Quantum Max Cut on a polyhedron of 6 triangles and 3 quadrilaterals

On 8 qubits, hᵢⱼ = (1 − SWAPᵢⱼ)/2 projects on a singlet. Bound the top eigenvalue λ of Σ hᵢⱼ over the 15 edges 1–2, 1–4, 1–6, 2–3, 2–7, 3–4, 3–8, 4–5, 4–6, 4–8, 5–6, 5–8, 6–7, 6–8, 7–8.

Bounds are rounded outwards (lower ones down, upper ones up). Percentages come from the printed bounds, and the share of λ that the matching achieves is rounded down.

Any state's score bounds λ from below. A maximum cut, {1,3,5,7} | {2,4,6,8}, misses 4–6, 4–8, 6–8, and scores 12/2 as a product state. Singlets on the matching 1–6, 2–7, 3–8, 4–5 leave 1/4 on the other edges, and score 4 + 11/4 = 6.75.

From above, a star of d edges has Σh ≤ (d+1)/2, so the positive parts of 2⟨h⟩ − 1 form a fractional matching. Its dual, yᵢ + yⱼ ≥ 1 with y = 1 on {2,4,6,8} (0 elsewhere), gives λ ≤ (15 + 4)/2 = 9.5.

Squares of Hermitian operators are nonnegative, and expand by h² = h and {hᵢⱼ, hᵢₖ} = (hᵢⱼ + hᵢₖ − hⱼₖ)/2. Images are under the 6 symmetries generated by (3 7)(4 6) and (1 3)(6 8).
  (2 − (h₁₂ + h₁₄ + h₁₆))² = 4 − 2(h₁₂ + h₁₄ + h₁₆) − 0.5(h₂₄ + h₂₆ + h₄₆), weight 8, 3 images
  (2 − (h₁₂ + h₂₃ + h₂₇))² = 4 − 2(h₁₂ + h₂₃ + h₂₇) − 0.5(h₁₃ + h₁₇ + h₃₇), weight 12
  (9 − 5(h₄₅ + h₅₆ + h₅₈))² = 81 − 40(h₄₅ + h₅₆ + h₅₈) − 12.5(h₄₆ + h₄₈ + h₆₈), weight 1
  (3 − 2(h₁₄ + h₁₆ + h₄₆))² = 9 − 6(h₁₄ + h₁₆ + h₄₆), weight 4, 3 images
The weighted sum is ≥ 0, with constant 3×8×4 + 12×4 + 81 + 3×4×9 = 333. Dropping non-edges, each coefficient of −h should reach 40:
  1–2, 2–3, 2–7: 8×2 + 12×2 = 40
  1–4, 1–6, 3–4, 3–8, 6–7, 7–8: 8×2 + 4×6 = 40
  4–5, 5–6, 5–8: 40
  4–6, 4–8, 6–8: 8×0.5 + 12.5 + 4×6 = 40.5
So λ ≤ 333/40 = 8.325.

Diagonalization certifies 7.95719 ≤ λ ≤ 7.95720. Measured from the lower end, the stars are 19% off and these squares 4.6%. At level k of a hierarchy, a semidefinite program finds the best sum of squares of degree-k polynomials in Paulis or swaps:
  Pauli level 1 (9 moments): λ ≤ 10.5428, 32% off
  swap level 1 (53 moments): λ ≤ 8.0138, 0.71% off
  Pauli level 2 (53 moments): λ ≤ 7.9680, 0.14% off
  swap level 1 plus products of two edges (138 moments, 0.2 s): λ ≤ 7.95720, <0.001% off

Uncertified ⟨h⟩ at swap level 1 (in brackets, the top eigenstate), for one edge of each symmetry class: 0.65 (0.64) on 1–2, 0.65 (0.65) on 1–4, 0.64 (0.64) on 4–5, 0.08 (0.07) on 4–6. The relaxation puts 7.507 on the 21 pairs within {1,2,3,4,6,7,8}, where a total spin ≥ 1/2 allows (7 − 1)(7 + 3)/8 = 7.5. That constraint alone gives 8.0119, closing 3% of the gap.

Total spin 4 scores 0. For each lower total spin S, the top eigenvalue, and its bound from swap level 1 with ⟨hS²⟩ = S(S+1)⟨h⟩ imposed:
  S = 3, irrep [7,1], dimension 8 − 1 = 7: x/2 ≈ 3.151, where x² − 9x + 17 = 0; bound 3.208
  S = 2, irrep [6,2], dimension 28 − 8 = 20: x/2 ≈ 5.532, where x³ − 24x² + 180x − 408 = 0; bound 5.640
  S = 1, irrep [5,3], dimension 56 − 28 = 28: 7.100; bound 7.259
  S = 0, irrep [4,4], dimension 70 − 56 = 14: x/2 ≈ 7.957, where x³ − 33x² + 336x − 1020 = 0; bound 8.009
Only S = 0 has a bound reaching λ.

By the printed squares alone, the matching achieves 6.75/8.325 ≥ 81.0% of λ.